Electrons at fillings 1/6, 1/3 and 1/2 of a Landau level that is 75% n = 1 and 25% n = 0, above a metal gate

Spin-polarized electrons on the infinite plane are confined to a Landau level that is 75% n = 1 and 25% n = 0, with ν particles per flux quantum. Lengths are in magnetic lengths ℓ, and energies in e²/ℓ. A metal plane at distance 3 gives each charge an opposite image. The pair potential is v(r) = 1/r − 1/√(r² + 36), with transform v̂(k) = 2π(1 − exp(−6k))/k. The level's form factor is F = 1 − (3/8)x, with x = k². We bound ε, the least interaction energy per particle less the uniform mean field, in this projected model.

Bounds are rounded outwards: lower ones and their terms down, and upper ones (the trial states' energies) up. Gaps and percentages come from the printed numbers.

The guiding centres Rⱼ have a structure factor s = ⟨|Σⱼ exp(ik·Rⱼ)|²⟩/N ≥ 0, averaged over angles and without the mean density's peak. Write x = k² and [f] = ∫s f exp(−x/2) dx. A particle has on average aₘ = 2ν − 2(−1)ᵐ + [Lₘ] ≥ 0 partners of relative angular momentum m, with Laguerre's Lₘ(x). The statistics make aₘ = 0 for even m. With U = (1 − (3/8)x)² v̂/(4π), ε = ε₀ + [U]/2, where ε₀ = −½∫U exp(−x/2) dx = −0.34269, rounded down. Since s ≥ 0, any W ≤ U has [W] ≤ [U]. A certificate is a W whose moment the constraints bound from below. Interval arithmetic proves each inequality for all x > 0.

Those are the pair constraints. For three-fermion operators O, ⟨O†O + OO†⟩ ≥ 0 gives matrix conditions on the same unknowns. T2 is for a pair with odd m and a hole with angular momentum j about it, up to some m + j. Its diagonal is aₘ/4 + [ψ] ≥ 1, where ψ = 2(i!/(i + l)!) xˡ Lᵢ⁽ˡ⁾(x)² exp(−x/2), i = min(m, j) and l = |m − j|. T1 is for three particles, up to some total angular momentum, and starts with 3a₁ + a₃ ≥ 16 − 16/(3ν).

ν = 1/6.
W = 0.278L₀ + 0.1442L₁ + 0.1145L₂ + 0.0367L₃ + 0.0129L₄ + 0.004L₅ = 0.5903 − 0.5549x + 0.342x²/2 − 0.1283x³/6 + 0.0329x⁴/24 − 0.004x⁵/120 ≤ U

x | 0.5 | 1 | 1.4 | 2 | 5.3 | 7 | 13.3
U | 0.4601 | 0.1948 | 0.0953 | 0.0221 | 0.2118 | 0.4990 | 2.180
W | 0.3530 | 0.1864 | 0.0950 | 0.0143 | 0.2115 | 0.4817 | 2.173

So [W] = 0.441 − 1.1806ν + 0.1442a₁ + 0.0367a₃ + 0.004a₅, and ε ≥ −0.34269 + 0.12211 = −0.22058.

ν = 1/3. Use T2 for m = 1 and j = 2, with ψ = x(2 − x)² exp(−x/2). The optimum with pair constraints alone violates it, with a₁/4 + [ψ] = 0.851.
W = 0.1458L₀ + 0.0667L₁ + 0.0569L₂ + 0.0047L₃ + 0.0216ψ = 0.2741 − 0.1946x + 0.071x²/2 − 0.0047x³/6 + 0.0216ψ ≤ U

x | 0.5 | 1 | 2.4 | 4 | 5.8 | 12.6
U | 0.4601 | 0.1948 | 0.0032 | 0.0625 | 0.2866 | 1.955
W | 0.2045 | 0.1273 | 0.0032 | 0.0603 | 0.2863 | 1.947

So [W] = 0.2842 − 0.5482ν + 0.0613a₁ + 0.0047a₃ + 0.0216(a₁/4 + [ψ] − 1), and ε ≥ −0.34269 + 0.05073 = −0.29196.

ν = 1/2. Use T2 for m = 1 and j = 3, with ψ = (1/3)x²(3 − x)² exp(−x/2). The optimum with pair constraints alone violates it, with a₁/4 + [ψ] = 0.798.
W = 0.0756L₀ + 0.028925L₁ + 0.044L₂ + 0.0086L₃ + 0.0125ψ = 0.157125 − 0.142725x + 0.0698x²/2 − 0.0086x³/6 + 0.0125ψ ≤ U

x | 0.5 | 1 | 2 | 3.2 | 5 | 7 | 10 | 15
U | 0.4601 | 0.1948 | 0.0221 | 0.0112 | 0.1712 | 0.4990 | 1.196 | 2.762
W | 0.0994 | 0.0580 | 0.0059 | 0.0112 | 0.1710 | 0.4752 | 0.9241 | 1.106

So [W] ≥ 0.06539 + 0.0125(a₁/4 + [ψ] − 1) + 0.0086(3a₁ + a₃ − 16/3), and ε ≥ −0.34269 + 0.03269 = −0.31000.

Upper bounds come from Hartree–Fock states. Uniform occupation gives νε₀, and each density wave adds its direct energy less its exchange.

State | ν = 1/6 | ν = 1/3 | ν = 1/2
uniform occupation | −0.0571 | −0.1142 | −0.1713
stripes | −0.1692 (period 5.3) | −0.2296 (period 4.5) | −0.2624 (period 4.3)
triangular Wigner crystal | −0.2040 | −0.2530 | −0.2680
triangular crystal of 2-particle bubbles | −0.1085 | −0.2223 | −0.2655
triangular crystal of 3-particle bubbles | – | −0.1781 | −0.2517

Optimized lower bounds follow, first from the pair constraints up to a given m, and last with one group of them left out.

Constraints | ν = 1/6 | ν = 1/3 | ν = 1/2 | Time
s ≥ 0 alone | −0.3427 | −0.3427 | −0.3427 | –
m ≤ 1 | −0.3400 | −0.3427 | −0.3427 | 0.03 s
m ≤ 3 | −0.2356 | −0.2951 | −0.3173 | 0.04 s
m ≤ 5 | −0.2204 | −0.2951 | −0.3123 | 0.04 s
m ≤ 7 | −0.2165 | −0.2951 | −0.3121 | 0.06 s
m ≤ 11 | −0.2158 | −0.2932 | −0.3119 | 0.07 s
m ≤ 15 | −0.2157 | −0.2925 | −0.3118 | 0.1 s
m ≤ 19 | −0.2156 | −0.2924 | −0.3118 | 0.1 s
pairs and T1 to 15 | −0.2156 | −0.2924 | −0.3010 | 0.2 s
pairs and T2 to 4 | −0.2156 | −0.2901 | −0.3105 | 0.1 s
pairs and T2 to 10 | −0.2155 | −0.2812 | −0.2993 | 0.3 s
pairs and T1 to 15 and T2 to 16 | −0.2152 | −0.2794 | −0.2976 | 1.1 s
m ≤ 19 without the statistics' zeros | −0.2157 | −0.2945 | −0.3151 | –
m ≤ 19 without aₘ ≥ 0 | −0.2917 | −0.3019 | −0.3121 | –

With gaps relative to the best trial state's gain over uniform occupation:
At ν = 1/6, −0.2152 ≤ ε ≤ −0.2040 (7.6%); T1 and T2 close 3.4% of the gap that pairs leave.
At ν = 1/3, −0.2794 ≤ ε ≤ −0.2530 (19%); T1 and T2 close 33% of the gap that pairs leave.
At ν = 1/2, −0.2976 ≤ ε ≤ −0.2680 (31%); T1 and T2 close 32% of the gap that pairs leave.

The first amplitudes at the relaxations' optima are uncertified, and 0 means under 0.0005.

m | 1 | 3 | 5 | 7
pseudopotential Vₘ | 0.321 | 0.166 | 0.0995 | 0.0699
ν = 1/6: aₘ with pair constraints | 0 | 0 | 0 | 0
with T1 and T2 | 0 | 0 | 0 | 0
in the best trial state | 0.002 | 0.05 | 0.29 | 0.81
ν = 1/3: aₘ with pair constraints | 0 | 0.38 | 4.96 | 0.89
with T1 and T2 | 0 | 1.46 | 2.40 | 1.30
in the best trial state | 0.28 | 1.40 | 2.08 | 1.52
ν = 1/2: aₘ with pair constraints | 0.30 | 3.86 | 2.96 | 0
with T1 and T2 | 0.72 | 3.17 | 2.02 | 1.29
in the best trial state | 1.18 | 2.57 | 1.99 | 1.50